Rydberg blockade on a 25-site patch of the triangular lattice, at detuning Δ = 1

25 atoms sit on a triangular grid of spacing 1 (dots are empty):
   1   2   3   4   5
 6   7   8   9  10  11
  12  13  14  15  16
 .  17  18  19  20   .
   .  21  22  23   .
 .   .  24  25   .   .
A radius of 1.3 blockades 57 pairs. No such pair may be doubly excited. In units of half the Rabi frequency, H = −Σ σˣᵢ − Δk on the allowed configurations, where k counts excited atoms and Δ = 1. Bound the lowest energy E₀.

Bounds, including those on Hψ/ψ, ⟨k⟩ and the cliques' levels, are rounded outwards (lower ones down, upper ones up). Widths come from the printed bounds.

Keeping the blockade only inside the cliques {1,6,7}, {2,3,8}, {4,5}, {9,14,15}, {10,11,16}, {12,13,17}, {18,21,22}, {19,20,23}, {24,25} enlarges the space, which can only lower the energy. Each clique is then a superatom whose drive grows as √size, with lowest level −(1 + √(1 + 4×3))/2 > −2.303 and −(1 + √(1 + 4×2))/2 = −2, so E₀ ≥ −7×2.303 − 2×2 = −20.121.

Off-diagonal elements are ≤ 0, so E₀ ≥ min Hψ/ψ for any ψ > 0 (Barta). The N(k) configurations with k excitations leave at most F(k) atoms free to be excited. Take ψ = 0.8ᵏ. Then Hψ/ψ (last column) is lowest for an excited set that leaves the most free:
k | N | such a set | its free atoms | F | −k/0.8 − k − 0.8F ≥
0 | 1 | {} | {1…25} | 25 | −20
1 | 25 | {1} | {3,4,5,8…25} | 21 | −19.05
2 | 243 | {1,12} | {3,4,5,8,9,10,11,14,15,16,18…25} | 18 | −18.9
3 | 1178 | {1,3,5} | {12…25} | 14 | −17.95
4 | 3042 | {1,12,21,25} | {3,4,5,8,9,10,11,14,15,16,19,20} | 12 | −18.6
5 | 4158 | {1,4,8,11,12} | {15,18…25} | 9 | −18.45
6 | 2817 | {1,4,8,11,12,15} | {18,21…25} | 6 | −18.3
7 | 819 | {1,3,12,14,20,21,25} | {5,10,11} | 3 | −18.15
8 | 81 | {1,4,8,11,12,15,18,23} | {24} | 1 | −18.8
9 | 2 | {1,4,8,11,12,15,18,23,24} | {} | 0 | −20.25
So this ψ gives E₀ ≥ −20.25. From above, ψ = 0.75ᵏ weights the rows by N×0.5625ᵏ ≈ 1, 14.1, 76.9, 210, 305, 234, 89.2, 14.6, 0.812, 0.0113. The unrounded weights give ⟨k⟩ ≥ 4.0529, so E₀ ≤ −(1 + 2/0.75)⟨k⟩ ≤ −14.86.

Now let ψ be any function of k. Barta gives E₀ ≥ −18.39 if every ratio r(k) = ψ(k+1)/ψ(k) has F(k)r(k) ≤ 18.39 − k − k/r(k−1). Rounding each down:
  r(0) = 18.39/25 → 0.7356
  r(1) = (18.39 − 1 − 1/0.7356)/21 → 0.7633
  r(2) = (18.39 − 2 − 2/0.7633)/18 → 0.7649
  r(3) = (18.39 − 3 − 3/0.7649)/14 → 0.8191
  r(4) = (18.39 − 4 − 4/0.8191)/12 → 0.7922
  r(5) = (18.39 − 5 − 5/0.7922)/9 → 0.7864
  r(6) = (18.39 − 6 − 6/0.7864)/6 → 0.7933
  r(7) = (18.39 − 7 − 7/0.7933)/3 → 0.8553
  r(8) = (18.39 − 8 − 8/0.8553)/1 → 1.0365
and finally 18.39 − 9 − 9/1.0365 ≈ 0.71 ≥ 0. This is a tridiagonal eigenproblem with squared off-diagonals (k+1)F(k) = 25, 42, 54, 56, 60, 54, 42, 24, 9. Rayleigh's upper bound replaces F(k) by its mean (k+1)N(k+1)/N(k), giving 25, 2²×243/25 ≈ 38.9, 3²×1178/243 ≈ 43.6, 4²×3042/1178 ≈ 41.3, 5²×4158/3042 ≈ 34.2, 6²×2817/4158 ≈ 24.4, 7²×819/2817 ≈ 14.2, 8²×81/819 ≈ 6.33, 9²×2/81 ≈ 2.00.

Or each excited atom brings its own factor:
atoms | neighbours | factor | true occupation ≈
1, 5, 6, 11, 24, 25 | 1: {2,6,7} | 0.88 | 0.28
2, 4, 12, 16, 21, 23 | 2: {1,3,7,8} | 0.88 | 0.26
3, 17, 20 | 3: {2,4,8,9} | 0.59 | 0.12
7, 10, 22 | 7: {1,2,6,8,12,13} | 0.52 | 0.02
8, 9, 13, 15, 18, 19 | 8: {2,3,7,9,13,14} | 0.83 | 0.16
14 | 14: {8,9,13,15,18,19} | 0.65 | 0.11
Of the 12,366 configurations, none is worse than the first of these three:
  none excited, all free: −12×0.88 − 3×0.59 − 3×0.52 − 6×0.83 − 0.65 ≥ −19.520
  {1,4,8,11,12,15,18,23,24} excited, none free: −9 − 6/0.88 − 3/0.83 ≥ −19.433
  {2,4,6,11,14,17,20,22} excited, none free: −8 − 4/0.88 − 1/0.65 − 2/0.59 − 1/0.52 ≥ −19.397
So E₀ ≥ −19.520, against −20.25 with one factor.

Barta's and Rayleigh's bounds, each optimized separately, with parameters counted after symmetry and widths relative to the 6.4254 that driving provably gains below −9:
  ψ(k), from the two tridiagonal eigenvalues (9 parameters): [−18.3866, −14.9185], 54%
  a factor per excited atom (6 parameters): [−19.4581, −15.1447], 67%
  × a function of k (14 parameters): [−17.9359, −15.1821], 43%
  × a factor per free atom (20 parameters, 0.1 s): [−16.1568, −15.3698], 12%
  × pair factors at distance 2 in the blockade graph (33 parameters, 0.3 s): [−15.8651, −15.3949], 7.3%
  eigenvector (all 12,366 configurations): [−15.4255, −15.4254]

Elsewhere ψ(k) gives [−5.24, −4.94] at Δ = −4, [−13.74, −11.43] at Δ = 0, [−24.17, −19.96] at Δ = 2 and [−180.46, −180.10] at Δ = 20. For large Δ the ends approach −9Δ − 9/Δ and −9Δ − 2.00/Δ.